Hydrogen in a 120° wedge of a ball: hypervirial bounds

In atomic units, H = −½∇² − 1/r acts in the 3D continuum region r < 3, 0 < φ < 2π/3, with ψ = 0 at r = 3 and ψ = 0 on the flat part of the boundary. The wave function is regular at r = 0. Use moments of the density to locate E, the second level with the angular factor (sin θ)^(3/2) sin(3φ/2), and its force on the wall at r = R = 3, meaning −∂E/∂R at fixed potential. Levels are counted within that sector.

Bounds, including intermediate ones, are rounded outwards (lower ones down, upper ones up). Gaps come from the printed numbers.

With r = 3x and e = 18E, u = r × (radial function) obeys −u″ + Qu = eu, where Q = (15/4)/x² − 6/x. Let ∫u² dx = 1 and w = u′(1)². For g(0) = 0, the commutator with g∂ + ∂g gives ⟨Dg⟩ = g(1)w, where Dg = ½g‴ + 2(e − Q)g′ − Q′g. So
  g = x: w = 2e + 6⟨1/x⟩
  g = x²: w = 4e⟨x⟩ − (15/2)⟨1/x⟩ + 18
  g = x³: w = 6e⟨x²⟩ − 12 + 30⟨x⟩
  g = x⁴: w = 8e⟨x³⟩ − (21/2)⟨x⟩ + 42⟨x²⟩
  g = x⁵: w = 10e⟨x⁴⟩ + 54⟨x³⟩
  g = x⁶: w = 12e⟨x⁵⟩ + (45/2)⟨x³⟩ + 66⟨x⁴⟩
  g = x⁷: w = 14e⟨x⁶⟩ + 60⟨x⁴⟩ + 78⟨x⁵⟩
  g = x⁸: w = 16e⟨x⁷⟩ + (231/2)⟨x⁵⟩ + 90⟨x⁶⟩
If Dg > 0 inside and g(1) ≤ 0, the two sides have opposite signs, so no level has that e. Dg is linear in e, so checking two energies excludes all between. The windows below are placed knowing the levels, from local-energy bounds.

g = x − 9x² + 118x³ − 822x⁴ + 2395x⁵ − 3293x⁶ + 2146x⁷ − 536x⁸ has g(1) = 0 and
  x·Dg = e(2x − 36x² + 708x³ − 6576x⁴ + 23950x⁵ − 39516x⁶ + 30044x⁷ − 8576x⁸) + 147/2 − 1578x + 12171x² − 34524x³ + (110475/2)x⁴ − 88578x⁵ + 105480x⁶ − 48240x⁷.
At e = 26 that is 147/2 − 1526x + 11235x² − 16116x³ − (231477/2)x⁴ + 534122x⁵ − 921936x⁶ + 732904x⁷ − 222976x⁸, which stays above 1 on 0 < x < 1, coming closest near x = 0.73.
At e = 35 that is 147/2 − 1508x + 10911x² − 9744x³ − (349845/2)x⁴ + 749672x⁵ − 1277580x⁶ + 1003300x⁷ − 300160x⁸, which stays above 4.2 on 0 < x < 1, coming closest near x = 0.80.
This excludes 26 ≤ e ≤ 35.

g = 3x − 53x² + 444x³ − 2082x⁴ + 5574x⁵ − 8654x⁶ + 7705x⁷ − 3652x⁸ + 715x⁹ has g(1) = 0 and
  x·Dg = e(6x − 212x² + 2664x³ − 16656x⁴ + 55740x⁵ − 103848x⁶ + 107870x⁷ − 58432x⁸ + 12870x⁹) + 831/2 − 6282x + 35181x² − 87444x³ + 106281x⁴ − 108864x⁵ + 179184x⁶ − 191400x⁷ + 72930x⁸.
At e = 39 that is 831/2 − 6048x + 26913x² + 16452x³ − 543303x⁴ + 2064996x⁵ − 3870888x⁶ + 4015530x⁷ − 2205918x⁸ + 501930x⁹, which stays above 1.4 on 0 < x < 1, coming closest near x = 0.44.
At e = 45 that is 831/2 − 6012x + 25641x² + 32436x³ − 643239x⁴ + 2399436x⁵ − 4493976x⁶ + 4662750x⁷ − 2556510x⁸ + 579150x⁹, which stays above 0.87 on 0 < x < 1, coming closest near x = 0.39.
This excludes 39 ≤ e ≤ 45.

Local-energy bounds show that the second level is the only one between e = 45 and 89, with the next Δ ≈ 62.4 higher. For each degree of g, linear programs extend chains of excluded windows inwards from those two values until the steps become small, each aimed part of the way to the known level and checked exactly. On what is left, any g with g(1) = 1 puts w between the extremes of Dg.
degree | new windows | e ≥ | e ≤ | gap/Δ | w ≥ | w ≤ | seconds
4 | 0 | 45 | 89 | 0.71 | – | – | 0.05
6 | 0 | 45 | 89 | 0.71 | – | – | 0.06
8 | 0 | 45 | 89 | 0.71 | – | – | 0.09
10 | 5 | 53 | 89 | 0.58 | – | – | 0.2
12 | 14 | 56.7 | 59.2 | 0.040 | 126.8 | 131.8 | 0.6
14 | 11 | 57.54 | 57.80 | 0.0042 | 128.47 | 128.99 | 0.7
16 | 12 | 57.646 | 57.665 | 3.0e-4 | 128.678 | 128.715 | 0.9
The best of these give 3.2025 ≤ E ≤ 3.2037, and the force w/(2R³) = w/54 lies between 2.38292 and 2.38362.

The eigenfunction has e ≈ 57.7, ⟨1/x⟩ ≈ 2.231, ⟨x⟩ ≈ 0.5525 and ⟨x²⟩ ≈ 0.3588 (uncertified), so the first relation reads w ≈ 115.4 + 13.4 ≈ 129.